Exact dimer ground states of a spin-1 chain with two dimers per cell

Each cell n ∈ ℤ has spins aₙ, bₙ, cₙ and dₙ of length 1 (ħ = 1), in that order. With Tₙ = aₙ + bₙ and Uₙ = cₙ + dₙ,

H = D + λV, D = Σₙ [0.5 Tₙ² + 0.5 Uₙ²], V = Σₙ [dₙ·Tₙ₊₁ + cₙ·Tₙ + 2 bₙ₊₁·Tₙ + aₙ₊₁·Uₙ].

Singlets on these dimers have energy 0. Bracket the range −λ₋ ≤ λ ≤ λ₊ in which no state is lower.

Bounds are rounded outwards (lower ones down, upper ones up), but values after ≈ are rounded to the nearest. Percentages come from the printed bounds.

If C is a spin, or a sum of spins, outside a dimer of total spin T, and has length at most ℓ, then −r T²/2 ≤ C·T ≤ ℓ T²/2, with r = 1 for ℓ = ½ and ℓ + 1 otherwise, the triplet being the worst case. H ≥ 0 as long as each dimer's term in D pays for its terms in λV.

For λ > 0, the terms of V, grouped by dimer, obey (dₙ₋₁ + cₙ + bₙ₊₁)·Tₙ + bₙ₊₁·Tₙ ≥ −(4 + 2) Tₙ²/2 and aₙ₊₁·Uₙ ≥ −2 Uₙ²/2, so λ₊ ≥ 1/6. H is also the sum of the translates of

(1/3) T₁² + (1/6) T₂² + 0.5 U₁² + λ[d₁·T₂ + c₁·T₁ + 2 b₂·T₁ + a₂·U₁],

which on a₁…b₂ first turns negative at |λ| = 0.2469 for total spin 0, 0.2358 for 1, 0.3335 for 2 and 0.6079 for 3 (and no sooner for any other), so λ₊ ≥ 0.235.

Any state with ⟨λV⟩ < 0 wins once |λ| > ⟨D⟩/|⟨V⟩|. Trial states that gained little or nothing are left out. As a product state that repeats every two cells, couple d₁ + b₃ (spin 2) with a₂ to total spin 1, pointing down, so that, for example, ⟨d₁·a₂⟩ = −3/2, ⟨dᶻ₁⟩ = −3/4 and ⟨aᶻ₂⟩ = 1/2; likewise d₂ + b₄ with a₃, pointing up; point c₁ up and c₂ down. Per cell this has ⟨D⟩ = 29/8 and ⟨V⟩ = −135/16, so λ₊ ≤ 58/135 ≈ 0.4296. The best state of a finite run, with singlets elsewhere, gives λ₊ ≤ 0.3857 on a₁…b₂ (total spin 0) and 0.3645 on c₁…b₃ (0). Matrix-product states of bond dimension χ give λ₊ ≤ 3.3604/9.2403 ≤ 0.3637 (χ = 4), 1.2534/4.2569 ≤ 0.2945 (χ = 8), 0.9514/3.4006 ≤ 0.2798 (χ = 16) and 0.9606/3.4617 ≤ 0.2775 (χ = 32). Sharing each term among its copies in a cluster, equally or optimally, gives these lower bounds on λ₊:

best cluster tried of each length | equal shares | optimized | short of 0.2775 by | time
a₁…b₂ | 0.223 | 0.235 | 15% | 0.08 s
a₁…c₂ | 0.217 | 0.235 | 15% | 0.3 s
c₁…b₃ | 0.208 | 0.237 | 15% | 4 s

So 0.237 ≤ λ₊ ≤ 0.2775. The lower bound comes from the row c₁…b₃, and the upper from the state with χ = 32, by separate certificates that are not printed.

For λ < 0, the terms of −V, grouped by dimer, obey −(dₙ₋₁ + cₙ + bₙ₊₁)·Tₙ − bₙ₊₁·Tₙ ≥ −(3 + 1) Tₙ²/2 and −aₙ₊₁·Uₙ ≥ −Uₙ²/2, so λ₋ ≥ 1/4. H is also the sum of the translates of

0.425 T₁² + 0.075 T₂² + 0.5 U₁² + λ[d₁·T₂ + c₁·T₁ + 2 b₂·T₁ + a₂·U₁],

which on a₁…b₂ first turns negative at |λ| = 0.3823 for total spin 1, 0.4244 for 2, 0.4711 for 3 and 0.4833 for 4 (and no sooner for any other), so λ₋ ≥ 0.382.

As a product state that repeats every cell, point a₁, b₁, c₁, d₁ up. Per cell this has ⟨D⟩ = 6 and ⟨V⟩ = 10, so λ₋ ≤ 3/5. Finite runs give λ₋ ≤ 0.5633 on a₁…b₂ (total spin 1) and 0.4814 on c₁…b₃ (1). Matrix-product states give λ₋ ≤ 0.8216/1.8519 ≤ 0.4437 (χ = 8), 0.6038/1.4160 ≤ 0.4265 (χ = 16) and 0.6256/1.4773 ≤ 0.4235 (χ = 32). The shares printed above for a₁…b₂ are rounded, so its optimized bound below is higher. Clusters give these lower bounds on λ₋:

best cluster tried of each length | equal shares | optimized | short of 0.4235 by | time
a₁…b₂ | 0.297 | 0.3839 | 9.4% | 0.07 s
a₁…c₂ | 0.3079 | 0.3839 | 9.4% | 0.3 s
a₁…d₂ | 0.315 | 0.384 | 9.3% | 3 s

So 0.384 ≤ λ₋ ≤ 0.4235. The lower bound comes from the row a₁…d₂, and the upper from the state with χ = 32, by separate certificates that are not printed.